Casimir inequalities for a spin-(½, 5/2) Heisenberg strip with two sites and two triangles per cell

Each cell n ∈ ℤ has spins aₙ and bₙ of lengths ½ and 5/2 (ħ = 1), and

H = Σₙ [aₙ·bₙ + bₙ·aₙ₊₁ + 4 (aₙ·aₙ₊₁ + aₙ·aₙ₊₂)].

Bound the ground-state energy per cell, e, in exact rationals by adding angular momenta.

Bounds and percentage ranges are rounded outwards (lower ends down, upper ends up), but a fraction's decimal after ≈ is rounded to the nearest. The gap and percentages come from the printed bounds.

Averaged over n, let x = ⟨aₙ·bₙ + bₙ·aₙ₊₁⟩/2, y = ⟨aₙ·aₙ₊₁⟩ and z = ⟨aₙ·aₙ₊₂⟩, so that e = 2x + 4y + 4z. A block here is two groups of spins, with one coupling inside each and one between them. The pairs in a group of total length A add up to [A(A + 1) − Σs(s + 1)]/2, and groups of lengths A ≥ B have a scalar product in [−B(A + 1), AB]. A block's lowest level, averaged over its images under the lattice's symmetries, is a linear inequality on the means, and a linear program combines these.

Single bonds give x ≥ −7/4, y ≥ −3/4 and z ≥ −3/4, so e ≥ −7/2 − 3 − 3 = −19/2 = −9.5.

Blocks of three spins:
- With a₁ + a₂ of length 0 or 1, 2 b₁·(a₁ + a₂) + 7 a₁·a₂ is at least 0 − 21/4 = −21/4 or −7 + 7/4 = −21/4, so 4x + 7y ≥ −21/4 (the last optimum had −49/4).
- (a₁ + a₂ + a₃)² ≥ 3/4 (spin ½ or more) puts its three pairs' sum at or above (3/4 − 3×3/4)/2, so 2y + z ≥ −3/4 (was −9/4).
- a₃·(a₁ + a₅) ≥ −½×(1 + 1), so z ≥ −1/2 (was −3/4).
Then e = (1/2)(4x + 7y) + (1/4)(2y + z) + (15/4)z ≥ −21/8 − 3/16 − 15/8 = −75/16 = −4.6875. An optimal point is x = −35/32, y = −1/8, z = −1/2.

Blocks of four spins:
- With a₁ + a₂ of length 0 or 1, (a₁ + a₂)·(b₁ + a₃) + 4 a₁·a₂ is at least 0 − 3 = −3 or −4 + 1 = −3, so 2x + 5y + z ≥ −3 (was −53/16).
- a₃·(a₁ + b₂ + a₅) ≥ −½×(7/2 + 1), so x + 2z ≥ −9/4.
Then e = (4/5)(2x + 5y + z) + (2/5)(x + 2z) + (12/5)z ≥ −12/5 − 9/10 − 6/5 = −9/2 = −4.5. An optimal point is x = −5/4, y = 0, z = −1/2.

Blocks of five spins:
- With a₂ + a₃ of length 0 or 1, 2 (a₂ + a₃)·(a₁ + b₂ + a₄) + 9 a₂·a₃ is at least 0 − 27/4 = −27/4 or −9 + 9/4 = −27/4, so 4x + 13y + 4z ≥ −27/4 (was −7).
Then e = (4/13)(4x + 13y + 4z) + (10/13)(x + 2z) + (16/13)z ≥ −27/13 − 45/26 − 8/13 = −115/26 ≈ −4.4231. An optimal point is x = −5/4, y = 1/52, z = −1/2. Such blocks of six gain nothing in x, y and z alone.

Bring in the uncoupled p = ⟨aₙ·aₙ₊₃⟩ and q = ⟨aₙ·aₙ₊₄⟩, which must cancel in the end:
- With a₂ + a₃ of length 0 or 1, (a₂ + a₃)·(a₁ + b₂ + a₄ + a₅) + 5 a₂·a₃ is at least 0 − 15/4 = −15/4 or −5 + 5/4 = −15/4, so 2x + 7y + 3z + p ≥ −15/4.
- With a₁ + a₃ + a₅ and a₂ + a₄ of lengths (½, 0), (½, 1), (3/2, 0) or (3/2, 1), −6 (a₂ + a₄)·(a₁ + a₃ + a₅) + 4 (a₁·a₃ + a₁·a₅ + a₃·a₅) + 3 a₂·a₄ is at least 0 − 3 − 9/4 = −21/4, −3 − 3 + 3/4 = −21/4, 0 + 3 − 9/4 = 3/4 or −9 + 3 + 3/4 = −21/4, so −24y + 11z − 12p + 4q ≥ −21/4.
- a₁·a₅ ≤ ½×½, so q ≤ 1/4.
Then e = (4/5)(2x + 7y + 3z + p) + (2/5)(x + 2z) + (1/15)(−24y + 11z − 12p + 4q) + (1/15)z − (4/15)q ≥ −3 − 9/10 − 7/20 − 1/30 − 1/15 = −87/20 = −4.35. An optimal point is x = −5/4, y = 3/80, z = −1/2, p = −1/80, q = 1/4.

Bring in the uncoupled r = ⟨aₙ·bₙ₊₁ + bₙ·aₙ₊₂⟩/2 and t = ⟨aₙ·bₙ₊₂ + bₙ·aₙ₊₃⟩/2, which must cancel in the end:
- With a₁ + a₂ + b₂ + a₅ of length 1, 2, 3 or 4, 8 a₃·(a₁ + a₂ + b₂ + a₅) + a₁·a₂ + a₁·b₂ + a₁·a₅ + a₂·b₂ + a₂·a₅ + b₂·a₅ is at least −8 − 9/2 = −25/2, −12 − 5/2 = −29/2, −16 + 1/2 = −31/2 or −20 + 9/2 = −31/2, so 9x + 9y + 16z + p + q + r + t ≥ −31/2.
- With a₁ + a₂ of length 0 or 1, −2 a₅·(a₁ + a₂) + a₁·a₂ is at least 0 − 3/4 = −3/4 or −1 + 1/4 = −3/4, so y − 2p − 2q ≥ −3/4.
- With a₁ + a₂ of length 0 or 1, −2 b₃·(a₁ + a₂) + 5 a₁·a₂ is at least 0 − 15/4 = −15/4 or −5 + 5/4 = −15/4, so 5y − 2r − 2t ≥ −15/4.
- (a₁ + a₃ + a₅)² ≥ 3/4 (spin ½ or more) puts its three pairs' sum at or above (3/4 − 3×3/4)/2, so 2z + q ≥ −3/4.
Then e = (8/29)(2x + 7y + 3z + p) + (14/87)(9x + 9y + 16z + p + q + r + t) + (19/87)(y − 2p − 2q) + (7/87)(5y − 2r − 2t) + (4/87)z + (8/29)(2z + q) ≥ −30/29 − 217/87 − 19/116 − 35/116 − 2/87 − 6/29 = −245/58 ≈ −4.2241. An optimal point is x = −119/116, y = −5/116, z = −1/2, p = 3/29, q = 1/4, r = 93/116, t = 28/29.

All two-group blocks of up to six among nine consecutive spins (ordered a₁, b₁, a₂, …), with 12 unknowns, stay at −245/58. The uncoupled p, q, r and t were picked with hindsight, by trying subsets of the means in this program's certificate.

From above, take products of blocks in which two groups at full length are coupled to their least total spin. The projection theorem gives the moments, and a bond between blocks has their product. Periods of 1, 2, 3 and 4 cells were searched.
- Single spins, repeated every four cells: point a₁, a₂, b₂, b₃, b₄ up and b₁, a₃, a₄ down. Then x = (−6×5/4 + 2×5/4)/8 = −5/8, y = (2×1/4 − 2×1/4)/4 = 0 and z = −1/4, so e ≤ −9/4 = −2.25.
- Pairs, repeated every four cells: couple a₂ with a₄ to a singlet, so that ⟨a₂·a₄⟩ = −3/4; point a₁, b₂, b₃ up and b₁, a₃, b₄ down. Then x = (−4×5/4 + 4×0)/8 = −5/8, y = 0 and z = (−2×1/4 − 3/4 + 0)/4 = −5/16, so e ≤ −5/2 = −2.5.
- Up to four spins, repeated every four cells: couple a₁ with a₃ to a singlet, so that ⟨a₁·a₃⟩ = −3/4; couple b₁ + b₂ (spin 5) with a₂ to total spin 9/2, pointing up, so that, for example, ⟨b₁·a₂⟩ = −3/2, ⟨bᶻ₁⟩ = 27/11 and ⟨aᶻ₂⟩ = −9/22; likewise b₃ + b₄ with a₄, pointing down. Then x = (4×0 − 4×3/2)/8 = −3/4, y = 0 and z = (−3/4 − 2×81/484 + 0)/4 = −525/1936, so e ≤ −1251/484 ≈ −2.5847.

Numerically, locally translation-invariant density matrices on 7 spins certify e ≥ −3.945 (1 s for the best cluster tried), and a matrix-product state of bond dimension 32 certifies e ≤ −3.385 (3 s). The gap between the rational bounds −245/58 and −1251/484 is 1.64, about 48% of |e| ≈ 3.385. By the numerical bounds, the rational lower bound's own error is 17 to 52% of that gap.

The matrix-product state has x = −0.9618, y = −0.0236, z = −0.3419, p = 0.0187, q = 0.1916, r = 0.7997 and t = 0.7702 (uncertified). Its excess over −245/58, which includes its own error, is the sum of each inequality's slack times its multiplier:

inequality | slack | multiplier | product
2x + 7y + 3z + p ≥ −15/4 | 0.6542 | 8/29 | 0.1805
9x + 9y + 16z + p + q + r + t ≥ −31/2 | 2.9412 | 14/87 | 0.4733
y − 2p − 2q ≥ −3/4 | 0.3058 | 19/87 | 0.0668
5y − 2r − 2t ≥ −15/4 | 0.4922 | 7/87 | 0.0396
z ≥ −1/2 | 0.1581 | 4/87 | 0.0073
2z + q ≥ −3/4 | 0.2578 | 8/29 | 0.0711

These products, from the rounded means, add up to 0.8386.

With coupling J on the y and z bonds, e = 2x + Jy + Jz. Keep to coupled pairs. Other blocks then matter too:
- a₂·(b₁ + b₂) ≥ −½×(5 + 1), so x ≥ −3/2.
- a₃·(a₁ + b₂ + b₃) ≥ −½×(11/2 + 1), so 2x + z ≥ −13/4.
- a₃·(a₁ + b₂ + b₃ + a₅) ≥ −½×(6 + 1), so x + z ≥ −7/4.

J | optimal x, y, z | e ≥
0 to 14/11 | −3/2, 3/28, −1/4 | −3 − (1/7)J
14/11 to 2 | −35/26, 1/52, −21/52 | −35/13 − (5/13)J
2 to 13/2 | −5/4, 1/52, −1/2 | −5/2 − (25/52)J
13/2 to 8 | −25/32, −1/8, −1/2 | −25/16 − (5/8)J